Cluster expansion of a lattice gas on the hexagonal diamond lattice: how to share the energy among clusters

The infinite hexagonal diamond lattice has sites (1,0,−1), (0,0,0), (0,0,3), (1,0,4), repeated with periods (1,1,0), (−1,2,0) and (0,0,8), with metric R² = 8x² + 8xy + 8y² + z². Each site has an occupation n = 0 or 1, and H = Σ V nᵢnⱼ + Σ W nᵢnⱼnₖ − Σ μ nᵢ, counting each pair once, with couplings labelled by symmetry class. W acts on every image of the triangle (1,0,−1), (0,0,0), (0,0,3) (3 per site).

class | R² | example | pairs per site
1 | 9 | (1,0,−1) to (0,0,0), Δz = ±1 | 3/2
1′ | 9 | (0,0,0) to (0,0,3), Δz = ±3 | 1/2
2 | 24 | (0,0,0) to (1,1,0), Δz = 0 | 3

Bound the ground-state energy per site, E₀, for (V₁, V₁′, V₂, W, μ) = (3, 3, 1, −1, 6), (5, 3, 1, 2, 28) and (8, 7, 2, 2, 28).

With spatial averages θ = ⟨n⟩, P = ⟨nᵢnⱼ⟩ and T = ⟨nᵢnⱼnₖ⟩, the energy per site is E = (3/2)V₁P₁ + (1/2)V₁′P₁′ + 3V₂P₂ + 3WT − μθ. If a cluster's energy ε averages to E over its symmetry images, then E₀ ≥ min ε. Equal shares divide each coefficient by the number of such terms in the cluster. Optimized shares, from a linear program, move weight between terms that are congruent under the lattice's symmetries. Consistent marginals also allow differences of congruent products that are not in H, which average to zero too. Every bound is checked exactly on all states. The clusters need not be nested, and a site's letter also stands for its value.

sites | cluster | terms in θ, P₁, P₁′, P₂, T | states up to symmetry
5 | a (1,0,−4), b (1,0,−1), c (2,−1,0), d (0,0,0), e (1,1,0) | 5, 3, 1, 3, 3 | 16
8 | a (1,0,−1), b (2,−1,0), c (0,0,0), d (1,1,0), e (2,−1,3), f (0,0,3), g (1,1,3), k (1,0,4) | 8, 6, 3, 6, 6 | 46
10 | a (1,0,−4), b (1,0,−1), c (2,−1,0), d (0,0,0), e (1,1,0), f (2,−1,3), g (0,0,3), k (1,1,3), l (1,0,4), m (1,0,7) | 10, 6, 5, 6, 12 | 172
12 | a (1,0,−1), b (−1,1,−1), c (0,2,−1), d (0,0,0), e (1,1,0), f (−1,2,0), g (0,0,3), k (1,1,3), l (−1,2,3), m (1,0,4), o (−1,1,4), p (0,2,4) | 12, 12, 3, 12, 12 | 430

The 5-site cluster can be checked by hand. The table below lists its states up to symmetry, with their sums of the terms in θ, P₁, P₁′, P₂, T, and their energies.
For (3, 3, 1, −1, 6), equal shares for (θ, P₁, P₁′, P₂, T) are (−6/5, 3/2, 3/2, 1, −1), which gives ε₁ ≥ −13/5. Adding −(1/5)(c + d + e) − (3/5)b + (6/5)a, which averages to 0, gives ε₁′ ≥ −9/5.
For (5, 3, 1, 2, 28), equal shares are (−28/5, 5/2, 3/2, 1, 2), which gives ε₂ ≥ −97/5. Adding (27/20)(c + d + e) − (113/20)b + (8/5)a, which averages to 0, gives ε₂′ ≥ −55/4.
For (8, 7, 2, 2, 28), equal shares are (−28/5, 4, 7/2, 2, 2), which gives ε₃ ≥ −82/5. Adding (41/35)(c + d + e) − (363/70)b + (117/70)a, which averages to 0, gives ε₃′ ≥ −157/14.

abcde | sums of its terms | 10ε₁ | 10ε₁′ | 10ε₂ | 4ε₂′ | 10ε₃ | 14ε₃′
00000 | 0, 0, 0, 0, 0 | 0 | 0 | 0 | 0 | 0 | 0
00001 | 1, 0, 0, 0, 0 | −12 | −14 | −56 | −17 | −56 | −62
00011 | 2, 0, 0, 1, 0 | −14 | −18 | −102 | −30 | −92 | −96
00111 | 3, 0, 0, 3, 0 | −6 | −12 | −138 | −39 | −108 | −102
01000 | 1, 0, 0, 0, 0 | −12 | −18 | −56 | −45 | −56 | −151
01001 | 2, 1, 0, 0, 0 | −9 | −17 | −87 | −52 | −72 | −157
01011 | 3, 2, 0, 1, 0 | 4 | −6 | −108 | −55 | −68 | −135
01111 | 4, 3, 0, 3, 0 | 27 | 15 | −119 | −54 | −44 | −85
10000 | 1, 0, 0, 0, 0 | −12 | 0 | −56 | −16 | −56 | −55
10001 | 2, 0, 0, 0, 0 | −24 | −14 | −112 | −33 | −112 | −117
10011 | 3, 0, 0, 1, 0 | −26 | −18 | −158 | −46 | −148 | −151
10111 | 4, 0, 0, 3, 0 | −18 | −12 | −194 | −55 | −164 | −157
11000 | 2, 0, 1, 0, 0 | −9 | −3 | −97 | −55 | −77 | −157
11001 | 3, 1, 1, 0, 1 | −16 | −12 | −108 | −54 | −73 | −135
11011 | 4, 2, 1, 1, 2 | −13 | −11 | −109 | −49 | −49 | −85
11111 | 5, 3, 1, 3, 3 | 0 | 0 | −100 | −40 | −5 | −7

For (3, 3, 1, −1, 6), take particles only where x − y + 3z ≡ 0, 1 mod 6 (8-site cell, space group Pnnm). Its moments (θ, P₁, P₁′, P₂, T) are (1/2, 1/6, 0, 1/6, 0), so E₀ ≤ −7/4. The table gives a lowest state of each cluster under equal shares, and its lower bounds. Gaps, in brackets, are relative to the ordering energy (a uniformly random configuration’s energy minus this one’s), −9/8 + 7/4 = 5/8. Consistent marginals gain nothing over optimized shares on these clusters. An entry “same” repeats the bound to its left.

sites | lowest state | equal | optimized
5 | 10011 | −13/5 (136%) | −9/5 (8.0%)
8 | 10010011 | −2 (40%) | −13/7 (17%)
10 | 1000111001 | −5/2 (120%) | −7/4
12 | 001100001100 | −2 (40%) | same

So E₀ = −7/4. On 5 sites equal shares pick 10011, which, averaged over the cluster's symmetries, gives ⟨a⟩ = 1 but ⟨c⟩ = 2/3, although these are congruent.

For (5, 3, 1, 2, 28), take vacancies only where z ≡ 0, 1 mod 6 (12-site cell, space group P6₃/mmc). Its moments are (2/3, 1/3, 1/3, 2/3, 0), so E₀ ≤ −41/3. Gaps, in brackets, are relative to the ordering energy, −41/4 + 41/3 = 41/12.

sites | lowest state | equal | optimized | marginals
5 | 10111 | −97/5 (168%) | −55/4 (2.4%) | same
8 | 01111110 | −33/2 (83%) | −43/3 (20%) | same
10 | 1011111101 | −37/2 (141%) | −233/17 (1.1%) | same
12 | 111001110111 | −31/2 (54%) | −55/4 (2.4%) | −41/3

So E₀ = −41/3. On 5 sites equal shares pick 10111, which gives ⟨b⟩ = 0 but ⟨c⟩ = 1. On 12 sites optimized shares still allow 000111111000 (1/4), 011110001111 (3/8) and 011111000111 (3/8), which give ⟨abdef⟩ = 1/16 but ⟨abcde⟩ = 0.

For (8, 7, 2, 2, 28), take particles only where z ≡ 1 mod 2 (4-site cell, space group P6₃mc). Its moments are (1/2, 0, 0, 1/2, 0), so E₀ ≤ −11. Gaps, in brackets, are relative to the ordering energy, −63/8 + 11 = 25/8.

sites | lowest state | equal | optimized | marginals
5 | 10111 | −82/5 (173%) | −157/14 (6.9%) | same
8 | 01111110 | −23/2 (16%) | −11 | same
10 | 1011111101 | −143/10 (106%) | −11 | same
12 | 011110001111 | −73/6 (37%) | −157/14 (6.9%) | −67/6 (5.3%)

So E₀ = −11. On 12 sites optimized shares still allow 000111111000 (1/7) and 011010101101 (6/7), which give ⟨def⟩ = 1/7 but ⟨abc⟩ = 0.

The linear programs for the two largest clusters took 0.08 s on 10 sites and 0.2 s on 12 sites.